Two-electron density-matrix bounds for hydrazine (H₂NNH₂), (10e, 10o)

The model geometry is C2, with these bond lengths in Å: N1–N2 1.40; N1–H1, N2–H3 1.02; N1–H2, N2–H4 1.01. Angles: H1–N1–N2 114°, H2–N1–N2 110°. Dihedrals: H1–N1–N2–H3 −32°, H2–N1–N2–H3 91°. H is the Coulomb Hamiltonian of 10 electrons in the 10 natural orbitals of a ¹A CASSCF/cc-pVDZ solution, with 4 inner orbitals (2 a, 2 b) kept full. This finite model is defined by its integrals in double precision, and its lower bounds say nothing about the continuum.

Orbitals (C2 labels; main atomic weights):
1 (a): σ(N–N, N–H); N 2p 55%, H1/H3 1s 21%
2 (b): mixed; N 2p 56%, H2/H4 1s 30%
3 (a): σ(N1–H2, N2–H4); N 2p 57%, H2/H4 1s 32%
4 (b): mixed; N 2p 54%, H1/H3 1s 39%
5 (a): σ(N1–N2); N 2p 88%
6 (b): σ*(N1–N2); N 2p 49%, N 2s 34%
7 (a): σ*(N1–H2, N2–H4); H2/H4 1s 37%, N 2p 20%, N 2s 18%, non-valence 13%
8 (b): σ*(N1–H1, N2–H3); N 2p 45%, H1/H3 1s 45%
9 (a): σ*(N–H); H1/H3 1s 43%, N 2p 33%
10 (b): σ*(N1–H2, N2–H4); H2/H4 1s 51%, N 2p 33%, non-valence 11%

The determinant Φ with occupations |2222200000⟩ lies at −111.1841 hartree. E is H's lowest singlet eigenvalue, in millihartree (mEh) from there, and −E will be called the correlation energy. How closely does each positivity condition bound E, and what does it forbid?

Energy bounds are rounded outwards (lower ones down, upper ones up). The gaps and percentages that follow come from the printed numbers, and are rounded down where marked ≥.

⟨H⟩ is linear in the one- and two-electron density matrices (the moments), so its minimum under conditions that every state obeys is a lower bound, here certified in interval arithmetic. The minimizing moments are called the optimum. With annihilators a, occupations n = a†a and their total N, ⟨B†B⟩ ≥ 0 for any linear combination B of monomials aa (D), a†a† (Q) or a†a (G). For aaa (T1) or a†aa (T2), the three-electron terms cancel in ⟨B†B + BB†⟩ ≥ 0. The moments are spin-invariant, and obey the sum rules ⟨X(N − 10)⟩ = ⟨XS_z⟩ = 0 for X = 1 or a†a. So the 10 electrons form 15 singlet and 30 triplet pairs, as do the 10 holes. The 1,355 distinct moments fill blocks of these sizes.
operators | A | B
D, Q, spin 0 | 30 | 25
D, Q, spin 1 | 20 | 25
G, spin 0 | 50 | 50
G, spin 1 | 50 | 50
T1, spin 1/2 | 165 | 165
T1, spin 3/2 | 60 | 60
T2, spin 1/2 | 500 | 500
T2, spin 3/2 | 225 | 225

H couples Φ by V = 142 mEh to a function with occupations |2222020000⟩ that lies Δ = 1779 above it, so those two alone reach about Δ/2 − √(V² + Δ²/4) = −11. Full CI (9,752 ¹A functions) gives a state Ψ with the leading weights |2222200000⟩ 0.945, |2222020000⟩ 0.0044, |2112201001⟩ 0.0030, |2211200110⟩ 0.0026, |1221200110⟩ 0.0020, |2220200200⟩ 0.0016 and occupations 1.981, 1.980, 1.977, 1.977, 1.973, 0.028, 0.022, 0.021, 0.021, 0.020. Ψ proves E ≤ −127.401 and is numerically exact, so a lower bound's gap to that is its own slack. Among cheaper upper bounds, CISD (182 functions) gives −121.4, CISDT (1,030 functions) gives −121.7 and CISDTQ (3,328 functions) gives −127.273.

In the ladder, Pauli caps each spin orbital at one electron. An eigenvalue is the least value of a condition's mean square over B with coefficients of norm 1, and the last column has those below −10⁻⁵ of the next two conditions, at each optimum.
conditions | E ≥ | gap | gap over −E | seconds | eigenvalues
D | −8614 | 8486.599 | 6661% | 0.8 | Q −4.0, G −20
D+Pauli | −6320 | 6192.599 | 4861% | 0.9 | Q −1.0, G −7.2
DQ | −2262 | 2134.599 | 1675% | 0.9 | G −4.0, T1 −0.50
DG | −142.92 | 15.519 | 12% | 1.2 | Q −0.030, T1 −0.024
DQG | −138.37 | 10.969 | 8.6% | 1.3 | T1 −0.0047, T2 −0.0068
DQG+T1 | −130.50 | 3.099 | 2.4% | 3.1 | T2 −0.0016
DQG+T2 | −127.743 | 0.342 | 0.27% | 30 | –
DQG+T1+T2 | −127.743 | 0.342 | 0.27% | 33 | –

D alone lets orbital 2 [mixed] hold 3.68 electrons, and Pauli closes 27% of the D gap.

The D+Pauli optimum violates Q, for example on orbital 3 [σ(N1–H2, N2–H4)]. For B = a†₃↑a†₃↓, B†B = (1−n₃↑)(1−n₃↓) = 1 − n₃↑ − n₃↓ + n₃↑n₃↓ has the mean 0.004 in Ψ, but −0.844 in that optimum. In all, Q closes 66% of the D+Pauli gap. Imposing this inequality alone gives E ≥ −6308, or 0.3% of the gain from Q.

The DQ optimum violates G, for example on orbitals 4 [mixed] and 5 [σ(N1–N2)]. For B = a†₅↑a₄↑, B†B = n₄↑(1−n₅↑) = n₄↑ − n₄↑n₅↑ has the mean 0.013 in Ψ, but −0.831 in that optimum. In all, G closes 99.5% of the DQ gap. Imposing this inequality alone gives E ≥ −2255, or 0.3% of the gain from G. All of G on these 2 orbitals gives E ≥ −2252, or 0.5% of that gain.

The DG optimum violates Q, for example on orbitals 1 [σ(N–N, N–H)], 5 [σ(N1–N2)] and 6 [σ*(N1–N2)]. Take B₁ = a†₆↑a†₆↓, B₂ = a†₅↑a†₅↓ and B₃ = a†₁↑a†₁↓.
rounded mean of | Ψ | DG
B₁†B₁ = (1−n₆↑)(1−n₆↓) = 1 − n₆↑ − n₆↓ + n₆↑n₆↓ | 0.9793 | 0.9820
B₂†B₂ = (1−n₅↑)(1−n₅↓) = 1 − n₅↑ − n₅↓ + n₅↑n₅↓ | 0.0081 | 0.0080
B₃†B₃ = (1−n₁↑)(1−n₁↓) = 1 − n₁↑ − n₁↓ + n₁↑n₁↓ | 0.0026 | 0.0015
B₁†B₂ = a₆↓a₆↑a†₅↑a†₅↓ = a†₅↑a†₅↓a₆↓a₆↑ | −0.0674 | −0.0739
B₁†B₃ = a₆↓a₆↑a†₁↑a†₁↓ = a†₁↑a†₁↓a₆↓a₆↑ | −0.0255 | −0.0470
B₂†B₃ = a₅↓a₅↑a†₁↑a†₁↓ = a†₁↑a†₁↓a₅↓a₅↑ | 0.0017 | −0.0035
For B = B₁ + 5B₂ + 6B₃, the last column gives ⟨B†B⟩ = 0.9820 + 25×0.0080 + 36×0.0015 − 10×0.0739 − 12×0.0470 − 60×0.0035 = −0.2770, against 0.3974 in Ψ. In all, Q closes 29% of the DG gap. Imposing this 3×3 block alone gives E ≥ −142.84, or 1.8% of the gain from Q. All of Q on these 3 orbitals gives E ≥ −142.75, or 3.7% of that gain.

The DQG optimum violates T1, for example on orbitals 5 [σ(N1–N2)], 6 [σ*(N1–N2)], 8 [σ*(N1–H1, N2–H3)] and 10 [σ*(N1–H2, N2–H4)]. Take B₁ = a₈↓a₈↑a₅↑, B₂ = a₁₀↑a₈↓a₅↑ and B₃ = a₈↓a₆↑a₅↑ (braces are anticommutators).
rounded mean of | Ψ | DQG
{B₁†, B₁} = n₅↑n₈↑n₈↓ + (1−n₅↑)(1−n₈↑)(1−n₈↓) = 1 − n₅↑ − n₈↑ − n₈↓ + n₅↑n₈↑ + n₅↑n₈↓ + n₈↑n₈↓ | 0.0127 | 0.0099
{B₂†, B₂} = n₅↑n₈↓n₁₀↑ + (1−n₅↑)(1−n₈↓)(1−n₁₀↑) | 0.0101 | 0.0074
{B₃†, B₃} = n₅↑n₆↑n₈↓ + (1−n₅↑)(1−n₆↑)(1−n₈↓) | 0.0049 | 0.0028
{B₁†, B₂} = −[n₅↑n₈↓ − (1−n₅↑)(1−n₈↓)]a†₈↑a₁₀↑ = (1 − n₅↑ − n₈↓)a†₈↑a₁₀↑ | −0.0013 | −0.0014
{B₁†, B₃} = [n₅↑n₈↓ − (1−n₅↑)(1−n₈↓)]a†₈↑a₆↑ = −(1 − n₅↑ − n₈↓)a†₈↑a₆↑ | 0.0038 | 0.0034
{B₂†, B₃} = −[n₅↑n₈↓ − (1−n₅↑)(1−n₈↓)]a†₁₀↑a₆↑ = (1 − n₅↑ − n₈↓)a†₁₀↑a₆↑ | 0.0037 | 0.0038
For B = B₁ + B₂ − 2B₃, the last column gives ⟨B†B + BB†⟩ = 0.0099 + 0.0074 + 4×0.0028 − 2×0.0014 − 4×0.0034 − 4×0.0038 = −0.0031, against 0.0098 in Ψ. In all, T1 closes 72% of the DQG gap. Imposing this 3×3 block alone gains next to nothing. All of T1 on these 4 orbitals gives E ≥ −138.31, or 0.8% of the gain from T1.

The DQG optimum violates T2, for example on orbitals 5 [σ(N1–N2)], 6 [σ*(N1–N2)], 8 [σ*(N1–H1, N2–H3)] and 10 [σ*(N1–H2, N2–H4)]. Take B₁ = a†₆↓a₈↑a₅↑, B₂ = a†₆↓a₁₀↑a₅↑ and B₃ = a†₆↓a₆↑a₅↑.
rounded mean of | Ψ | DQG
{B₁†, B₁} = n₅↑(1−n₆↓)n₈↑ + (1−n₅↑)n₆↓(1−n₈↑) = n₆↓ − n₅↑n₆↓ + n₅↑n₈↑ − n₆↓n₈↑ | 0.0136 | 0.0119
{B₂†, B₂} = n₅↑(1−n₆↓)n₁₀↑ + (1−n₅↑)n₆↓(1−n₁₀↑) | 0.0130 | 0.0116
{B₃†, B₃} = n₅↑n₆↑(1−n₆↓) + (1−n₅↑)(1−n₆↑)n₆↓ | 0.0049 | 0.0019
{B₁†, B₂} = [n₅↑(1−n₆↓) − (1−n₅↑)n₆↓]a†₈↑a₁₀↑ = (n₅↑ − n₆↓)a†₈↑a₁₀↑ | 0.0020 | 0.0017
{B₁†, B₃} = [n₅↑(1−n₆↓) − (1−n₅↑)n₆↓]a†₈↑a₆↑ = (n₅↑ − n₆↓)a†₈↑a₆↑ | 0.0044 | 0.0040
{B₂†, B₃} = [n₅↑(1−n₆↓) − (1−n₅↑)n₆↓]a†₁₀↑a₆↑ = (n₅↑ − n₆↓)a†₁₀↑a₆↑ | −0.0049 | −0.0042
For B = B₁ − B₂ − 2B₃, the last column gives ⟨B†B + BB†⟩ = 0.0119 + 0.0116 + 4×0.0019 − 2×0.0017 − 4×0.0040 − 4×0.0042 = −0.0051, against 0.0050 in Ψ. In all, T2 closes 97% of the DQG gap. Imposing this 3×3 block alone gives E ≥ −138.25, or 1.1% of the gain from T2. All of T2 on these 4 orbitals gives E ≥ −138.20, or 1.6% of that gain.

T2 closes 89% of the DQG+T1 gap. Its eigenvalue −0.0016 at that optimum belongs to B = 0.25 n₁₀↑a₂↑ + 0.23 n₇↑a₂↑ + 0.22 a†₇↑a₁₀↑a₃↑ + 0.20 a†₁₀↑a₇↑a₃↑ − 0.19 a†₂↓a₃↓a₃↑ + …

The optima's moments, here and above, are uncertified. In this selection, n with no arrow counts both spins, and S is an orbital's spin.
rounded mean of | Ψ | DQG+T1+T2 | DQG+T1 | DQG | DQ
n₁ | 1.981 | 1.981 | 1.980 | 1.977 | 1.000
n₂ | 1.980 | 1.980 | 1.980 | 1.978 | 1.000
n₃ | 1.977 | 1.977 | 1.975 | 1.975 | 1.000
n₄ | 1.977 | 1.976 | 1.975 | 1.974 | 1.000
n₅ | 1.973 | 1.972 | 1.971 | 1.971 | 1.000
n₆ | 0.028 | 0.029 | 0.030 | 0.029 | 1.000
n₇ | 0.022 | 0.022 | 0.023 | 0.024 | 1.000
n₈ | 0.021 | 0.022 | 0.022 | 0.025 | 1.000
n₉ | 0.021 | 0.021 | 0.022 | 0.025 | 1.000
n₁₀ | 0.020 | 0.020 | 0.021 | 0.024 | 1.000
a†₆↑a†₆↓a₅↓a₅↑ | −0.067 | −0.068 | −0.068 | −0.070 | −0.007
a†₈↑a†₈↓a₄↓a₄↑ | −0.040 | −0.040 | −0.042 | −0.038 | 0.318
a†₉↑a†₉↓a₄↓a₄↑ | −0.036 | −0.036 | −0.035 | −0.037 | −0.212
S₂·S₃ | −0.004 | −0.004 | −0.004 | −0.004 | 0.335
S₈·S₉ | −0.004 | −0.004 | −0.004 | −0.005 | 0.278

So −127.743 ≤ E ≤ −127.401. CISD provably holds at least 121.4/138.37 ≥ 87.7% of the correlation energy by DQG, and 121.4/127.743 ≥ 95.0% by DQG+T1+T2.